Proving the ground-state spin of a seven-site cluster with 11 bonds as the repulsion varies

The seven sites have one orbital each, and the 11 bonds are 1–2–3–4–5, 6–7, 1–3, 1–5, 1–6, 1–7, 3–7 and 4–6. The Hamiltonian is H = −t Σ hᵢⱼ + U Σ nᵢ↑nᵢ↓, where hᵢⱼ = Σσ (c†ᵢσ cⱼσ + h.c.) hops along a bond. Here t = 1, so energies are in units of t.

E(S) is the finite model's lowest energy with four electrons and total spin S. Which spin is lowest at each point of 3 ≤ U ≤ 16?

Lower bounds are rounded down, intervals where the spin is proved are rounded inwards, and those that contain a crossing outwards. Percentages come from the printed intervals.

The one-electron levels are −3.369, −0.873, −0.555, 0, 0.567, 1.722 and 2.509, so four free electrons close a shell below a gap of 0.318. Values on a grid prove nothing in between, but each E is a minimum of functions linear in U, and so is concave. It therefore lies above the chord through any two lower bounds, between their points, and below the straight line ⟨H(U)⟩ of any one trial state, whose slope is that state's number of doubly occupied sites. The lower bounds below come from verified Cholesky factorizations (the numbers of multiplets are 196 for S = 0 and 210 for S = 1; 0.4 s in all), and the lines from the lowest state at each point, rounded upwards.

U | E(0) ≥ | line above E(0) | E(1) ≥ | line above E(1) | other spins ≥
3 | −7.3205 | −8.0619 + 0.2472U | −7.2691 | −7.9239 + 0.2184U | −4.7974
4 | −7.0997 | −7.8878 + 0.1971U | −7.0710 | −7.7887 + 0.1795U | −4.7974
5 | −6.9219 | −7.7237 + 0.1604U | −6.9075 | −7.6506 + 0.1487U | −4.7974
6 | −6.7760 | −7.572 + 0.1327U | −6.7715 | −7.5168 + 0.1243U | −4.7974
7 | −6.6545 | −7.4335 + 0.1114U | −6.6574 | −7.3908 + 0.1048U | −4.7974
8 | −6.5519 | −7.3078 + 0.0945U | −6.5607 | −7.2744 + 0.0893U | −4.7974
10 | −6.3889 | −7.0912 + 0.0703U | −6.4066 | −7.0708 + 0.0665U | −4.7974
12 | −6.2656 | −6.9137 + 0.0541U | −6.2901 | −6.9024 + 0.0511U | −4.7974
16 | −6.0927 | −6.6453 + 0.0346U | −6.1270 | −6.6469 + 0.0326U | −4.7974

The lines above E(1) from U = 12 and 16 meet at U ≈ 13.811, at a height of −6.1967. The nearest rival chord, under E(0), is at −6.1873 there and clears both ends too, so S = 1 on that whole interval. Between U = 6 and 7, the chord under E(1) minus the line −7.572 + 0.1327U above E(0) goes from 0.0043 to −0.0143, which gives S = 0 from 6 up to 6.23. Between U = 7 and 6, the chord under E(0) minus the line −7.3908 + 0.1048U above E(1) goes from 0.0027 to −0.0140, which gives S = 1 from 7 down to 6.84. The points were chosen one at a time, each near the middle of a stretch that was still open, skipping any where the two lowest E(S) nearly tie numerically at both ends. Using every interval's chords and the lines from its two ends, they decide this much:

point added | proved | share of the range left open
3 and 16 | S = 0 on (3, 3.32); S = 1 on (15.48, 16) | 94%
8 | S = 0 on (3, 3.48); S = 1 on (7.88, 8.25) and (14.69, 16) | 83%
12 | S = 0 on (3, 3.48); S = 1 on (7.88, 8.45) and (10.85, 16) | 52%
6 | S = 0 on (3, 3.62) and (5.88, 6.15); S = 1 on (7.65, 8.45) and (10.85, 16) | 47%
10 | S = 0 on (3, 3.62) and (5.88, 6.15); S = 1 on (7.65, 16) | 29%
5 | S = 0 on (3, 3.77) and (4.31, 6.15); S = 1 on (7.65, 16) | 16%
7 | S = 0 on (3, 3.77) and (4.31, 6.23); S = 1 on (6.84, 16) | 8.8%
4 | S = 0 on (3, 6.23); S = 1 on (6.84, 16) | 4.7%

The singlet and the triplet cross somewhere in 6.23 ≤ U ≤ 6.84. At U = 7 their lines' slopes are 0.1114 and 0.1048, so raising U favours the triplet.